Ground-state bootstrap of a triangle of quartic oscillators with a tail

On the whole of ℝ⁴, with ħ = 1, H = ½(p_x² + p_y² + p_z² + p_w²) + V and
  V = (x⁴ + y⁴ + z⁴ + w⁴) − 0.25(xz + yz + zw) + 0.5(x − y)² + 0.25(x + y + z + w).
Bound the ground energy E₀ on both sides.

Bounds, including derived ones, are rounded outwards (lower ones down, upper ones up). Widths and growth factors come from the printed numbers, and keep two significant digits.

Expanded, V = x⁴ + y⁴ + z⁴ + w⁴ + 0.5x² − xy − 0.25xz + 0.5y² − 0.25yz − 0.25zw + 0.25x + 0.25y + 0.25z + 0.25w. The ground state is invariant under (x, y) → (y, x). The partial derivatives of V are
  V_x = 4x³ + x − y − 0.25z + 0.25
  V_y = 4y³ − x + y − 0.25z + 0.25
  V_z = 4z³ − 0.25x − 0.25y − 0.25w + 0.25
  V_w = 4w³ − 0.25z + 0.25
Stationarity, ⟨[H, O]⟩ = 0, gives
  O = xp_x: ⟨p_x²⟩ = 4⟨x⁴⟩ + ⟨x²⟩ − ⟨xy⟩ − 0.25⟨xz⟩ + 0.25⟨x⟩
  O = zp_z: ⟨p_z²⟩ = 4⟨z⁴⟩ − 0.25⟨xz⟩ − 0.25⟨yz⟩ − 0.25⟨zw⟩ + 0.25⟨z⟩
  O = wp_w: ⟨p_w²⟩ = 4⟨w⁴⟩ − 0.25⟨zw⟩ + 0.25⟨w⟩
  O = p_x: 4⟨x³⟩ + ⟨x⟩ − ⟨y⟩ − 0.25⟨z⟩ + 0.25 = 0
  O = p_z: 4⟨z³⟩ − 0.25⟨x⟩ − 0.25⟨y⟩ − 0.25⟨w⟩ + 0.25 = 0
  O = xp_z − zp_x: −4⟨x³z⟩ + 4⟨xz³⟩ − 0.25⟨x²⟩ − 0.25⟨xy⟩ − ⟨xz⟩ − 0.25⟨xw⟩ + ⟨yz⟩ + 0.25⟨z²⟩ + 0.25⟨x⟩ − 0.25⟨z⟩ = 0
So E₀ = ⟨ε⟩, with ε = 3x⁴ + 3y⁴ + 3z⁴ + 3w⁴ + x² − 2xy − 0.5xz + y² − 0.5yz − 0.5zw + 0.375x + 0.375y + 0.375z + 0.375w.

Every state has ⟨O†O⟩ ≥ 0, and the ground state also has ⟨O†[H, O]⟩ ≥ 0, as O cannot lower its energy. For O = ∂_x + W, with a polynomial W, these are ⟨P⟩ ≥ 0 and ⟨N⟩ ≥ 0, where
  P = xV_x + W² − W_x, N = ½V_xx − 2WV_x + 0.5|∇W|², and likewise in the other variables.

From below:
  O = ∂_x + 0.1 + 1.5x − 0.3y − 0.1z − 0.2x²: P₁ = 4.04x⁴ − 0.6x³ + 0.12x²y + 0.04x²z + 3.21x² − 1.9xy − 0.55xz + 0.09y² + 0.06yz + 0.01z² + 0.95x − 0.06y − 0.02z − 1.49
  O = ∂_y + 0.1 − 0.3x + 1.5y − 0.1z − 0.2y²: P₂ = 4.04y⁴ + 0.12xy² − 0.6y³ + 0.04y²z + 0.09x² − 1.9xy + 0.06xz + 3.21y² − 0.55yz + 0.01z² − 0.06x + 0.95y − 0.02z − 1.49
  O = ∂_z + 0.2 − 0.1x − 0.1y + 1.2z − 0.1w − 0.2z²: P₃ = 4.04z⁴ + 0.04xz² + 0.04yz² − 0.48z³ + 0.04z²w + 0.01x² + 0.02xy − 0.49xz + 0.02xw + 0.01y² − 0.49yz + 0.02yw + 1.36z² − 0.49zw + 0.01w² − 0.04x − 0.04y + 1.13z − 0.04w − 1.16
  O = ∂_w + 0.1 − 0.1z + 1.2w − 0.2w²: P₄ = 4.04w⁴ + 0.04zw² − 0.48w³ + 0.01z² − 0.49zw + 1.4w² − 0.02z + 0.89w − 1.19
  ε − 0.5P₁ − 0.5P₂ − 0.5P₃ − 0.5P₄ = 0.98x⁴ + 0.98y⁴ + 0.98z⁴ + 0.98w⁴ + 0.3x³ − 0.06x²y − 0.02x²z − 0.06xy² − 0.02xz² + 0.3y³ − 0.02y²z − 0.02yz² + 0.24z³ − 0.02z²w − 0.02zw² + 0.24w³ − 0.655x² − 0.11xy − 0.01xz − 0.01xw − 0.655y² − 0.01yz − 0.01yw − 0.695z² − 0.01zw − 0.705w² − 0.05x − 0.05y − 0.16z − 0.05w + 2.665
This is 2 plus a sum of squares, whose exact Gram matrix has size 9.
Hence E₀ ≥ 2.

From above:
  O = ∂_x + 2.6x: N₅ = −20.8x⁴ + 0.8x² + 5.2xy + 1.3xz − 1.3x + 3.88
  O = ∂_y + 2.6y: N₆ = −20.8y⁴ + 5.2xy + 0.8y² + 1.3yz − 1.3y + 3.88
  O = ∂_z + 2.6z: N₇ = −20.8z⁴ + 1.3xz + 1.3yz + 6z² + 1.3zw − 1.3z + 3.38
  O = ∂_w + 2.6w: N₈ = −20.8w⁴ + 1.3zw + 6w² − 1.3w + 3.38
  −ε − 0.2N₅ − 0.2N₆ − 0.19N₇ − 0.2N₈ + 0.06V_x + 0.06V_y + 0.07V_z + 0.06V_w = 1.16x⁴ + 1.16y⁴ + 0.952z⁴ + 1.16w⁴ + 0.24x³ + 0.24y³ + 0.28z³ + 0.24w³ − 1.16x² − 0.08xy − 0.007xz − 1.16y² − 0.007yz − 1.14z² − 0.007zw − 1.2w² − 0.1325x − 0.1325y − 0.173z − 0.1325w − 2.8077
This is −4.2 plus a sum of squares, whose exact Gram matrix has size 9.
Hence E₀ ≤ 4.2.

Give weight 1 to x, y, z and w and weight 2 to each momentum. Both conditions, for all O up to a total weight, and stationarity, for products of two such O, form a semidefinite program in the moments. Its least and greatest ⟨H⟩ bound E₀, and its duals are checked exactly. The width between the bounds is relative to the zero-point energy, E₀ − min V ≈ 3.32.

constraints | free moments | lower | upper | width | seconds
⟨V⟩ with position moments only | 45 | −0.4472 | none | — | 0.05
weight 2, without ⟨O†[H, O]⟩ ≥ 0 | 39 | 2.17 | none | — | 0.08
weight 2 (19 operators) | 63 | 2.17 | 4.07 | 0.57 | 0.2
weight 3 (55 operators) | 235 | 2.8648 | 2.948 | 0.025 | 7

Trial states give E₀ ≤ 2.894 (Hartree product) and E₀ ≤ 2.8724 (15 oscillator states a variable).

With constraints left out at weight 3, each bound's distance from the opposite end of the best interval, [2.8648, 2.8724], grows by the factor in brackets:

restriction | lower | upper
no O above weight 2 mixes variables | 2.8638 (×1.1) | 2.955 (×1.1)
⟨O†O⟩ only without momenta | 0.91 (×260) | 4.00 (×14)
⟨O†[H, O]⟩ ≥ 0 only to weight 2, stationarity kept | 2.17 (×92) | 4.07 (×14)
no O of weight 3 acts on z | 2.67 (×27) | 3.25 (×4.6)
no O of weight 3 acts on w | 2.67 (×27) | 3.25 (×4.6)

The same constraints bound other means. The further columns are uncertified.

mean of | certified at weight 3 | a loose optimum at weight 2, without ⟨O†[H, O]⟩ ≥ 0 | Hartree product state
x | [−0.111, −0.090] | −0.063 | −0.099
z | [−0.126, −0.095] | −0.061 | −0.11
w | [−0.109, −0.081] | −0.056 | −0.091
x² | [0.262, 0.275] | 0.35 | 0.26
z² | [0.285, 0.304] | 0.40 | 0.30
w² | [0.282, 0.300] | 0.40 | 0.29
xy | [0.039, 0.051] | 0.082 | 0.0099
zw | [0.012, 0.032] | 0.035 | 0.0097
yw | [0.003, 0.018] | 0.0076 | 0.0091

The covariance of x and y is in [0.026, 0.043], so they are correlated. O = x − y + 0.04x² + 0.01xz − 0.04y² − 0.01yz − 0.1x³ + 0.1y³ has zero mean, ⟨O[H, O]⟩ ≤ 0.8485 and ⟨O²⟩ ≥ 0.3688, so E₁ − E₀ ≤ 2.301 (diagonalization gives 1.590). The harmonic approximation min V + ½Σω, with min V ≈ −0.447 and ω ≈ 1.53, 1.58, 1.88, 2.12, gives 3.108, which is provably too high.